Bounds on ground-state correlations in the Hubbard model on the cross-linked ladder at n = 1

Spin-½ electrons move on an infinite one-dimensional lattice with sites A and B in each cell. Each cell's bonds, with the far end's cell offset in brackets, are of three types:
  α (legs): A–A(1), B–B(1), with t = 1
  β (rungs): A–B, with t = 0.5
  γ (diagonals): A–B(1), B–A(1), with t = 0.5
Each site has five bonds.

  H = −Σ_bonds t T_ij + Σ_sites U d_i,

with T_ij = Σ_σ (c†_iσ c_jσ + h.c.), n_i = n_i↑ + n_i↓ and d_i = n_i↑ n_i↓. Here U = 4. There is n = 1 electron per site, and e is the ground-state energy per site. What can be proved about ⟨d(A0)⟩ and ⟨T(A0,B1)⟩ and about other local means, in any ground state averaged over the translations and point symmetries of H? Sites are named by position, so B1 is site B of cell 1.

Bounds and proved ranges are rounded outwards (lower ends down, upper ends up), and a tiny safety margin can shift even round values. Percentages and ratios come from the printed numbers.

Averaging also over spin rotations changes none of the means bounded here. The state's expectation values (moments) have the given density, and obey four more kinds of constraint. Minimizing and maximizing a mean over all symmetric moments that do so is a semidefinite program, whose dual certifies the range.

Positivity: ⟨O†O⟩ ≥ 0 for every O on one bond, and for all linear combinations of the following. Operators are taken from windows: those of radius 0 to 2, counted in bonds, around the sites A0 B0 A1 B1 hold 4, 8 and 12 sites. The largest supplies c_i; b_i. That of radius 0 supplies S_i; {n_i, n_i²}; c_i c_i; c†_i c_j; c_i c_j; ñ_i c_j; S_i c_j; c†_i c_j c_j; S_i S_j; c†_i c_j c_k. Here a pair i, j is a bond; a triple i, j, k is any three connected sites; ñ_i = n_i − 1; b_iσ = (2n_i,−σ − 1)c_iσ; S is the spin. Adjoints and all spin components are included. Positivity is also imposed for all O on the sites A0 B0 A1 B1. These involve 530 moments and give e ≥ −0.7076.

Energy: a ground state lies below every trial state. Uncorrelated sites, filled at random so as to minimize just the on-site terms, have energy 0. A Hartree–Fock state in a doubled cell (local spins up to 0.39, hardly any net spin) gives e ≤ −0.5241. Matrix-product states of bond dimension 16, 40 and 100 give e ≤ −0.5886, −0.6055 and −0.6104. So the moments' energy is held below −0.6104.

Stationarity: ⟨[H, O]⟩ = 0 for every number-conserving O. A search among O of low degree gave 19 independent equations with no new moments, raising the bound to −0.7061. Of three simple examples, the two most violated without stationarity follow. We write P_ij = c†_i↑ c†_i↓ c_j↓ c_j↑ + h.c., X_ij = Σ_σ (c†_iσ c_jσ + h.c.) n_i,−σ, Y_ij = Σ_σ (c†_iσ c_jσ + h.c.)(n_i,−σ − n_j,−σ)², S_ij = ½ c†_i σ c_j + h.c. (σ being the Pauli matrices) and R_kij = c†_k↑ c†_k↓ (c_i↓ c_j↑ + c_j↓ c_i↑) + h.c.
O = Σ_σ n_i,−σ c†_iσ c_jσ − h.c., with i = A2, j = A1, gives after merging equivalent terms
  4⟨d(A1)⟩ + 0.5⟨X(A1,B1)⟩ − ⟨n(A1) n(A2)⟩ + 4⟨S(A1)·S(A2)⟩ + 2⟨P(A1,A2)⟩ + 2⟨Y(A1,A2)⟩ + 0.5⟨X(A1,B2)⟩ + ⟨X(A0,A2)⟩ + 0.5⟨X(B0,A2)⟩ − 0.25⟨n(A1) T(B1,A2)⟩ − 0.25⟨n(A2) T(A1,B1)⟩ + ⟨S(A1)·S(B1,A2)⟩ + ⟨S(A2)·S(A1,B1)⟩ + 0.5⟨R(A1,B1,A2)⟩ + 0.5⟨R(A2,A1,B1)⟩ − 0.5⟨n(A2) T(A1,A3)⟩ + 2⟨S(A2)·S(A1,A3)⟩ + ⟨R(A2,A1,A3)⟩ − 0.25⟨n(A2) T(A1,B3)⟩ + ⟨S(A2)·S(A1,B3)⟩ + 0.5⟨R(A2,A1,B3)⟩ = 0.
Without stationarity, the moments found at the lowest and highest ⟨d(A0)⟩ make it −1.42 and 1.09.
O = Σ_σ n_i,−σ c†_iσ c_jσ − h.c., with i = B0, j = A0, gives after merging equivalent terms
  2⟨d(A0)⟩ − 0.5⟨n(A0) n(B0)⟩ + 2⟨S(A0)·S(B0)⟩ + ⟨P(A0,B0)⟩ + 2⟨Y(A0,B0)⟩ + ⟨X(A0,A1)⟩ + 2⟨X(A0,B1)⟩ − ⟨n(A0) T(B0,A1)⟩ − 0.5⟨n(B0) T(A0,A1)⟩ + 4⟨S(A0)·S(B0,A1)⟩ + 2⟨S(B0)·S(A0,A1)⟩ + 2⟨R(A0,B0,A1)⟩ + ⟨R(B0,A0,A1)⟩ = 0.
From the best trial state's unrounded means these terms are about 0.200, −0.495, −0.059, 0.004, 0.293, 0.461, 0.118, −0.017, −0.464, −0.126, −0.003, 0.090 and −0.003, with sum −0.001. Without stationarity, the moments found at the lowest and highest ⟨d(A0)⟩ make it −0.18 and 0.22.

Stability: the state is a ground state of H − μN for some chemical potential μ, so ⟨O†[H − μN, O]⟩ ≥ 0. This is imposed for linear combinations of one-site operators from the window of radius 0. Since μ is unknown, they have to conserve N. For Hermitian O it is the sum rule ⟨[O, [H, O]]⟩ ≥ 0:
  O = d(A0) gives 0.5⟨X(A0,B0)⟩ + 2⟨X(A0,A1)⟩ + ⟨X(A0,B1)⟩ ≥ 0;
  O = n(A0) gives 0.5⟨T(A0,B0)⟩ + 2⟨T(A0,A1)⟩ + ⟨T(A0,B1)⟩ ≥ 0.

The table has the proved ranges as constraints are added, and then as some are weakened again.
constraints | ⟨d(A0)⟩ | ⟨T(A0,B1)⟩ | seconds
single bonds and energy | 0.004 to 0.436 | −1.986 to 2.000 | 0.1
positivity and energy | 0.040 to 0.172 | −0.097 to 0.413 | 8
+ stationarity | 0.061 to 0.158 | −0.071 to 0.365 | 7
+ stability | 0.061 to 0.158 | −0.071 to 0.365 | 7
all four, with the mean-field ceiling −0.5241 | 0.046 to 0.187 | −0.136 to 0.541 | 7
no energy ceiling | 0.000 to 0.501 | −0.709 to 1.176 | 6
no energy ceiling and no stability | 0.000 to 0.501 | −1.173 to 1.176 | 7
For ⟨d(A0)⟩, stationarity narrows the range by 27%. With no ceiling it is 5.2 times as wide. For ⟨T(A0,B1)⟩, stationarity narrows the range by 15%. With no ceiling it is 4.3 times as wide, and there stability cuts 20% of the range.

With all constraints, the proved ranges are these, beside uncertified values.
mean | bonds apart | proved range | best trial state | mean field
⟨d(A0)⟩ | 0 | 0.061 to 0.158 | 0.100 | 0.095
⟨T(A0,B1)⟩ | 1 | −0.071 to 0.365 | 0.062 | 0.231
⟨T(A0,A1)⟩ | 1 | 0.686 to 1.182 | 0.929 | 0.789
⟨T(A0,B0)⟩ | 1 | −0.150 to 0.629 | 0.208 | 0.000
⟨S(A0)·S(A1)⟩ | 1 | −0.517 to −0.109 | −0.312 | −0.213
⟨S(A0)·S(B1)⟩ | 1 | −0.426 to 0.178 | 0.027 | −0.160
⟨S(A0)·S(B0)⟩ | 1 | −0.420 to 0.181 | −0.030 | 0.157
⟨n(A0) n(A1)⟩ | 1 | 0.829 to 0.992 | 0.922 | 0.922
⟨n(A0) n(B1)⟩ | 1 | 0.904 to 1.088 | 0.997 | 0.993
⟨n(A0) n(B0)⟩ | 1 | 0.902 to 1.082 | 0.990 | 0.992
⟨P(A0,A1)⟩ | 1 | 0.019 to 0.159 | 0.078 | 0.078
⟨P(A0,B0)⟩ | 1 | −0.076 to 0.079 | 0.004 | −0.008
⟨P(A0,B1)⟩ | 1 | −0.082 to 0.075 | −0.002 | 0.007

The sign of the spin correlation is antiferromagnetic for ⟨S(A0)·S(A1)⟩, and left open for ⟨S(A0)·S(B1)⟩ and ⟨S(A0)·S(B0)⟩. The ranges exclude none of the mean-field values. The energy itself is known to 16% of the 0.6104 gained over the uncorrelated sites: −0.7061 ≤ e ≤ −0.6104.